Is there a gap in a four-state chain with the moves 01 ↔ 10, 12 ↔ 21 and 13 ↔ 22?

Each site of an infinite chain has the states |0⟩, |1⟩, |2⟩, |3⟩, and H = Σhᵢ, where hᵢ acts on 2 consecutive sites as 2P₁ + 2P₂ + 2P₃ + P₄, with orthogonal projectors on
P₁: 2|01⟩ − 3|10⟩
P₂: 3|12⟩ − |21⟩
P₃: |13⟩ − 2|22⟩
P₄: |32⟩
Bound Δ, the infimum of the positive spectrum over all finite defects and domain walls between zero-energy states.

All bounds are rounded outwards (lower ones down, upper ones up). The percentage width comes from the printed bounds, as does the percentage after “at least”, which is rounded down.

The moves conserve the counts 2N(1) + N(2) and N(1) − N(3). Up to period 3, the repeating patterns on which no term acts are 0, 1, 3, 02, 03, 002, 003, 023 and 033.

Upper bounds. H maps a finite defect in such patterns only to other shapes and positions of it, and any positive level among these is at least Δ (z is the Bloch phase per step, tried at ±1). A search of hundreds of defects for low levels gave these examples:
- …000 1 000… only hops, in steps of 1. On it 13H = 26 − 12z − 12z⁻¹. At z = 1 this is 2/13.
- …333 1 333… and …333 22 333… form a closed class, which stays in place. On it 5H = [[2,−4], [−4,13]]. Here the lowest level is (15 − √185)/10 ≤ 0.1399.
- …333 0011 333… belongs to a closed class of 22 shapes, which stays in place. Here the lowest level is at most 0.09264.
- …000 11 333… reaches more than 1000 shapes. Keeping 3, 10, 40, 200, 1000 of them, always adding the narrowest neighbour (widths up to 3, 4, 7, 18, 42), and minimizing ⟨H²⟩/⟨H⟩, which ignores zero modes, gives Δ ≤ 1.18, 0.657, 0.167, 0.0754, 0.0753.

On 3 sites, h₁+h₂ splits the strings on which it acts into connected classes. Those with the lowest nonzero levels are:
001 010 100 (and 1 more with this spectrum): [[8,−12,0], [−12,26,−12], [0,−12,18]]/13, eigenvalues 0, 14/13, 38/13
012 021 102: [[157,−39,−60], [−39,13,0], [−60,0,90]]/65, characteristic polynomial x(65x² − 260x + 188), eigenvalues 0, 0.948, 3.05
032 (and 4 more with this spectrum): 1
112 121 211: [[9,−3,0], [−3,10,−3], [0,−3,1]]/5, eigenvalues 0, 7/5, 13/5
113 122 131 212 221: [[2,−4,0,0,0], [−4,17,0,−3,0], [0,0,2,0,−4], [0,−3,0,10,−3], [0,0,−4,−3,9]]/5, characteristic polynomial x(625x⁴ − 5000x³ + 12775x² − 11100x + 1676), eigenvalues 0, 0.189, 1.47, 2.53, 3.81
120 201 210: [[117,0,−39], [0,40,−60], [−39,−60,103]]/65, characteristic polynomial x(65x² − 260x + 242), eigenvalues 0, 1.47, 2.53
123 132 213 222: [[9,0,−3,0], [0,7,0,−4], [−3,0,3,−4], [0,−4,−4,16]]/5, characteristic polynomial 125x⁴ − 875x³ + 1870x² − 1310x + 144, eigenvalues 0.134, 1.16, 2.01, 3.70
312 321: [[9,−3], [−3,6]]/5, characteristic polynomial 5x² − 15x + 9, eigenvalues (15 − 3√5)/10, (15 + 3√5)/10
313 322: [[2,−4], [−4,13]]/5, characteristic polynomial 5x² − 15x + 2, eigenvalues (15 − √185)/10, (15 + √185)/10

Lower bounds. Let εₘ be the least nonzero level of m consecutive terms with open ends. Terms more than 1 apart commute, so their products are ≥ 0, and ‖h‖ ≤ 2. Squaring the block and adding its translates, as Knabe did, then gives Δ ≥ (mεₘ − 2)/(m − 1), which no length below makes positive. More flexibly, a semidefinite program makes Σᵢⱼhᵢhⱼ/(m − |i − j|) − γΣhᵢ/m + Y⊗1 − 1⊗Y ≥ 0 on the block, where Y acts on the excited states of m − 1 terms, within each class of strings that they connect. Over all translates Y cancels and only distant products are missing, so H² ≥ γH and Δ ≥ γ.
m | largest matrix | εₘ ≥ | in the class of | unknowns in Y | γ | seconds
2 | 5 | 0.1339 | 123 | 4 | fails (≈ −1.5) | 0.02
3 | 12 | 0.1200 | 0113 | 52 | fails (≈ −0.016) | 0.1
4 | 30 | 0.0969 | 00113 | 467 | 0.0618 | 1
5 | 76 | 0.0872 | 000113 | 3826 | 0.0710 | 22

What mattered at m = 4. Each version of that inequality is limited by a worst block state (uncertified), whose products at distance 0, 1, … add up to about the best γ, in units of its energy. With Y = 0 it has 2, 12, 50, 36% of its energy on successive terms, whereas Y forces equal shares.
version | % of its energy in the leading parts of h | products by distance | γ
Y = 0 | P₂: 53, P₃: 30, P₁: 17 | 2.000, −2.615, 0.139, 0.007 | none
no products beyond distance 1 | P₂: 52, P₃: 35, P₁: 13, the rest: <1 | 1.996, −2.205 | none
full | P₂: 48, P₃: 27, P₁: 25 | 2.0000, −2.0263, 0.0856, 0.0026 | 0.0618

So 0.0710 ≤ Δ ≤ 0.0753, a width of 5.7% of the upper bound. The level ε₅ exceeds Δ by at least 15%.